Casimir bounds for Fe₈Mn₂ as a 10-site fragment of the face-centred cubic lattice

Sites 1, 2, 3, 4, 7, 8, 9, 10 are Fe³⁺ (s = 5/2); sites 5, 6 are Mn²⁺ (s = 5/2). H = Σ J Sᵢ·Sⱼ over 17 bonds (model values, cm⁻¹):
J = 40 on 1–2, 1–3, 2–4, 3–4, 7–8, 7–9, 8–10, 9–10
J = 10 on 1–5, 2–5, 3–5, 4–5, 6–7, 6–8, 6–9, 6–10
J = 6 on 5–6
Bound E₀, the lowest of its 6.0×10⁷ energies, by splitting H into solvable pieces.

Bounds are rounded outwards (lower ones down, upper ones up). Gaps come from the printed bounds.

If H is a sum of pieces, E₀ is at least the sum of their lowest eigenvalues. S(A) sums the spins on the sites A, so S(A)² = Σ s(s+1) + 2Σ Sᵢ·Sⱼ. Two such spins of sizes a and b, coupled to c (written a ⊗ b → c), have S(A)·S(B) = [c(c+1) − a(a+1) − b(b+1)]/2. Images are under the 128 symmetries generated by (2 3), (8 9), (7 8)(9 10), (1 2)(3 4) and (1 7)(2 8)(3 9)(4 10)(5 6).

Minimizing each bond, E₀ ≥ −8×40×(5/2)×(5/2 + 1) − 8×10×(5/2)×(5/2 + 1) − 6×(5/2)×(5/2 + 1) = −3552.5. That would need S₅·S(1,2,3,4,6) = −5×8.75 = −43.75, below its minimum −33.75.

A star is a site with some of its neighbours. A linear program shares the couplings among stars:
  10 S₁·S(2,3,5) ≥ −10×(5/2)×(15/2 + 1) = −212.5 [8 images]
  10 S₁·S(2,3) ≥ −10×(5/2)×(5 + 1) = −150 [8 images]
  6 S₅·S₆ ≥ −6×(5/2)×(5/2 + 1) = −52.5
Pairs in several pieces get their full J: 4×10 = 40 on 1–2 (and pairs equivalent by symmetry). So E₀ ≥ −8×212.5 − 8×150 − 52.5 = −2952.5. No weights do better: ⟨Sᵢ·Sⱼ⟩ = −7.5 on 1–2, 1–3, 2–4, 3–4, 7–8, 7–9, 8–10, 9–10; −6.25 on 1–5, 2–5, 3–5, 4–5, 6–7, 6–8, 6–9, 6–10; −8.75 on 5–6 obeys all such inequalities at this energy. But it makes S(1,2,5)² = 26.25 + 2×(−7.5 − 2×6.25) = −13.75, below its minimum 0.75.

Adding triangles:
  17.5 S₁·S(2,3) ≥ −17.5×(5/2)×(5 + 1) = −262.5 [8 images]
  2.5 S(1,2,5)² ≥ 2.5×(1/2)×(3/2) = 1.875 [8 images]
  6 S₅·S₆ ≥ −6×(5/2)×(5/2 + 1) = −52.5
Pairs in several pieces get their full J: 2×17.5 + 5 = 40 on 1–2; 2×5 = 10 on 1–5 (and pairs equivalent by symmetry). Subtract the squares' s(s+1) terms, 60×8.75 = 525. So E₀ ≥ −8×262.5 + 8×1.875 − 52.5 − 525 = −2662.5. Bicliques such as S(1,4)·S(2,3,5) gain nothing.

S(A)², S(B)² and S(A)·S(B) commute, so mixed pieces are solvable too, bonded or not:
  10 S₅·S(1,2,3,4) + 18 S(1,2,3,4)² is least at 5/2 ⊗ 0 → 5/2: 10×0 + 18×0 = 0 [2 images]
  2 S₁·S(2,3) − 9 S(2,3)² is least at 5/2 ⊗ 5 → 5/2: 2×(−15) − 9×30 = −300 [8 images]
  6 S₅·S₆ ≥ −6×(5/2)×(5/2 + 1) = −52.5
Pairs in several pieces get their full J: 36 + 2×2 = 40 on 1–2; 36 − 2×18 = 0 on 1–4 (and pairs equivalent by symmetry). So E₀ ≥ −8×300 − 52.5 = −2452.5.

Any state's mean energy bounds E₀ from above. A collinear state with 2, 3, 5, 8, 9 down frustrates 2–5, 3–5, 6–7, 6–10 and gives −8×250 − 4×62.5 − 37.5 + 4×62.5 = −2037.5. In a coupled state Sᵢ acts as gᵢS(A) (projection theorem), with g = 1 at first. Joining A to B adds the energy K times the product S(A)·S(B), where K = Σ J gᵢgⱼ over the bonds between them:
  Align S(1,4) to 5: g = 1/2.
  Align S(2,3) to 5: g = 1/2.
  Align S(7,10) to 5: g = 1/2.
  Align S(8,9) to 5: g = 1/2.
  S₅ with S₆, 5/2 ⊗ 5/2 → 0: product (0 − 8.75 − 8.75)/2 = −8.75, K = 6, energy −52.5.
  S(1,4) with S(2,3), 5 ⊗ 5 → 0: product (0 − 30 − 30)/2 = −30, K = 4×40×(1/2)×(1/2) = 40, energy −1200.
  S(7,10) with S(8,9), 5 ⊗ 5 → 0: product (0 − 30 − 30)/2 = −30, K = 4×40×(1/2)×(1/2) = 40, energy −1200.
So E₀ ≤ −52.5 − 2×1200 = −2452.5, with S = 0.

method | certified E₀ | relative gap to −2452.5
17 bonds | ≥ −3552.5 | 45%
+ 84 stars | ≥ −2952.5 | 20%
+ 8 triangles | ≥ −2662.5 | 8.6%
+ 14 bicliques | ≥ −2662.5 | 8.6%
11 pieces as above | ≥ −2452.5 | 0
SDP, ⟨O†O⟩ ≥ 0 for O linear in the spins (6 moments, <0.1 s) | ≥ −2874.4 | 17%
SDP, O quadratic (61 moments, 0.1 s) | ≥ −2455.9 | 0.14%
collinear | ≤ −2037.5 | 17%
coupled | ≤ −2452.5 | 0

The bounds meet: E₀ = −2452.5 cm⁻¹ exactly, and the coupled state minimizes every piece of the last split at once.